Order of two Bloch levels at k = (1/2, 0) in an oblique lattice with plane group p2

A particle in the infinite continuum has H = −∇² + V, with

V = 0.2 C₁ − 0.1 C₂
C₁ = cos y
C₂ = cos(x + y)

The coordinates are the phases bᵢ·r of the cell's reciprocal basis, so ∇² = ∂x² + 0.5∂x∂y + 1.25∂y², with energies in units of ħ²b₁²/2m. Reciprocal vectors G = (h, j) have integer entries, and |G|² = h² + 0.5hj + 1.25j².

At Bloch vector k = (1/2, 0), sector A is even under (x, y) → (−x, −y). Sector B is odd under (−x, −y). Bound their lowest levels, E_A and E_B, and Δ = E_B − E_A.

Bounds are rounded outwards (lower ones down, upper ones up). Percentages, and bounds on Δ for this V, come from the printed numbers.

Term by term, V ≥ v = −(0.2×1 + 0.1×1) = −0.3.

Sector A has symmetrized waves of kinetic energy 0.25, 1.25, 1.75, …, of which seven are needed.

function | kinetic energy t | mean square
f₁ = cos(x/2) | 0.25 | 1/2
f₂ = cos(x/2 − y) | 1.25 | 1/2
f₃ = cos(x/2 + y) | 1.75 | 1/2
f₄ = cos(3x/2) | 2.25 | 1/2
f₅ = cos(3x/2 + y) | 4.25 | 1/2
f₆ = cos(x/2 − 2y) | 4.75 | 1/2
f₇ = cos(x/2 + 2y) | 5.75 | 1/2

C₁f₁ = (1/2) f₂ + (1/2) f₃
C₂f₁ = (1/2) f₃ + (1/2) f₅
Vf₁ = 0.1 f₂ + 0.05 f₃ − 0.05 f₅
C₁f₂ = (1/2) f₁ + (1/2) f₆
C₂f₂ = (1/2) f₄ + (1/2) f₇
Vf₂ = 0.1 f₁ − 0.05 f₄ + 0.1 f₆ − 0.05 f₇

So f₁ has energy θ = 0.25, and squared couplings (after normalization) w₂ = 0.1² = 0.01, w₃ = 0.05² = 0.0025 and w₅ = 0.05² = 0.0025. Orthogonal to f₁ and f₂, H ≥ t + v ≥ 1.75 − 0.3 = 1.45. So E = 0.2373 is a lower bound if the Schur complement of H − E on f₁ and f₂ is nonnegative. Each other function lowers that by at most the product of its couplings over t + v − E, which leaves 1/2 × [[a, b], [b, c]], with
a = 0.0127 − 0.0025/1.2127 − 0.0025/3.7127 ≥ 0.00996
c = 1.0127 − 0.0025/1.7127 − 0.01/4.2127 − 0.0025/5.2127 ≥ 1.00838
b = 0.1
As a > 0 and ac ≥ b², E_A ≥ 0.2373. From above, f₁ + u f₂ has energy (0.25 + 0.2 u + 1.25 u²)/(1 + u²), and u = −0.099 gives E_A ≤ 0.2401.

Sector B starts at t = 0.25, 1.25, 1.75, …, of which six are needed.

function | t | mean square
g₁ = sin(x/2) | 0.25 | 1/2
g₂ = sin(x/2 − y) | 1.25 | 1/2
g₃ = sin(x/2 + y) | 1.75 | 1/2
g₄ = sin(3x/2 + y) | 4.25 | 1/2
g₅ = sin(x/2 + 2y) | 5.75 | 1/2
g₆ = sin(3x/2 + 2y) | 8.75 | 1/2

C₁g₁ = (1/2) g₂ + (1/2) g₃
C₂g₁ = −(1/2) g₃ + (1/2) g₄
Vg₁ = 0.1 g₂ + 0.15 g₃ − 0.05 g₄
C₁g₃ = (1/2) g₁ + (1/2) g₅
C₂g₃ = −(1/2) g₁ + (1/2) g₆
Vg₃ = 0.15 g₁ + 0.1 g₅ − 0.05 g₆

Here θ = 0.25, and w₂ = 0.1² = 0.01, w₃ = 0.15² = 0.0225 and w₄ = 0.05² = 0.0025. Keeping g₁ and g₃, with E = 0.2208 below 1.25 − 0.3:
a = 0.0292 − 0.01/0.7292 − 0.0025/3.7292 ≥ 0.01481
c = 1.5292 − 0.01/5.2292 − 0.0025/8.2292 ≥ 1.52698
b = 0.15
As a > 0 and ac ≥ b², E_B ≥ 0.2208. From above, g₁ + u g₃ has energy (0.25 + 0.3 u + 1.75 u²)/(1 + u²), and u = −0.099 gives E_B ≤ 0.2352.

So far −0.0193 ≤ Δ ≤ −0.0021, which already puts B lower. Now let P project on a sector's n functions of least kinetic energy, listed above or not. Ritz's upper bound ignores the rest. Schur's lower bound keeps the couplings to them, but lowers V to −0.3 among them. Aronszajn's lowers W = V + 0.3 ≥ 0 to WP(PWP)⁻¹PW, and also bounds the second level, which Temple's inequality needs.

sector | n | Ritz (upper) | Schur | Aronszajn | Temple | (upper − best lower)/splitting | time
A | 1 | 0.250 | 0.233 | 0.234 | 0.229 | 123% | 3 ms
A | 3 | 0.23847 | 0.23775 | 0.23775 | 0.23589 | 5.5% | 3 ms
A | 7 | 0.2378033 | 0.2378017 | 0.2378017 | 0.2377919 | 0.012% | 5 ms
A | 16 | 0.23780182 | 0.23780178 | 0.23780178 | 0.23780140 | 0.00031% | 4 ms
B | 1 | 0.250 | 0.217 | 0.220 | 0.202 | 231% | 3 ms
B | 3 | 0.22549 | 0.22474 | 0.22474 | 0.22274 | 5.8% | 4 ms
B | 7 | 0.224833 | 0.224786 | 0.224787 | 0.224588 | 0.35% | 3 ms
B | 16 | 0.22478922 | 0.22478916 | 0.22478916 | 0.22478866 | 0.00046% | 4 ms

Hence −0.01301266 ≤ Δ ≤ −0.01301256, and B is lower. Among all the levels at this k (uncertified), E_A is band 2 and E_B is band 1.

First-order perturbation theory gives Δ = 0, missing the splitting. Second order gives 0.25 − 0.01/1 − 0.0025/1.5 − 0.0025/4 ≈ 0.237708 for A, which is provably too low, by about 0.72% of |Δ|. For B it gives 0.25 − 0.01/1 − 0.0225/1.5 − 0.0025/4 ≈ 0.224375, which is provably too low, by about 3.2% of |Δ|.

With λV in place of V, the two unrounded second-order sums predict Δ ≈ −0.01333 λ².

λ | predicted | certified Δ
−1 | −0.0133 | [−0.0131, −0.0130]
0.25 | −0.000833 | [−0.000833, −0.000832]
0.5 | −0.00333 | [−0.00332, −0.00331]
1 | −0.0133 | [−0.0131, −0.0130]
2 | −0.0533 | [−0.0488, −0.0487]
4 | −0.213 | [−0.161, −0.160]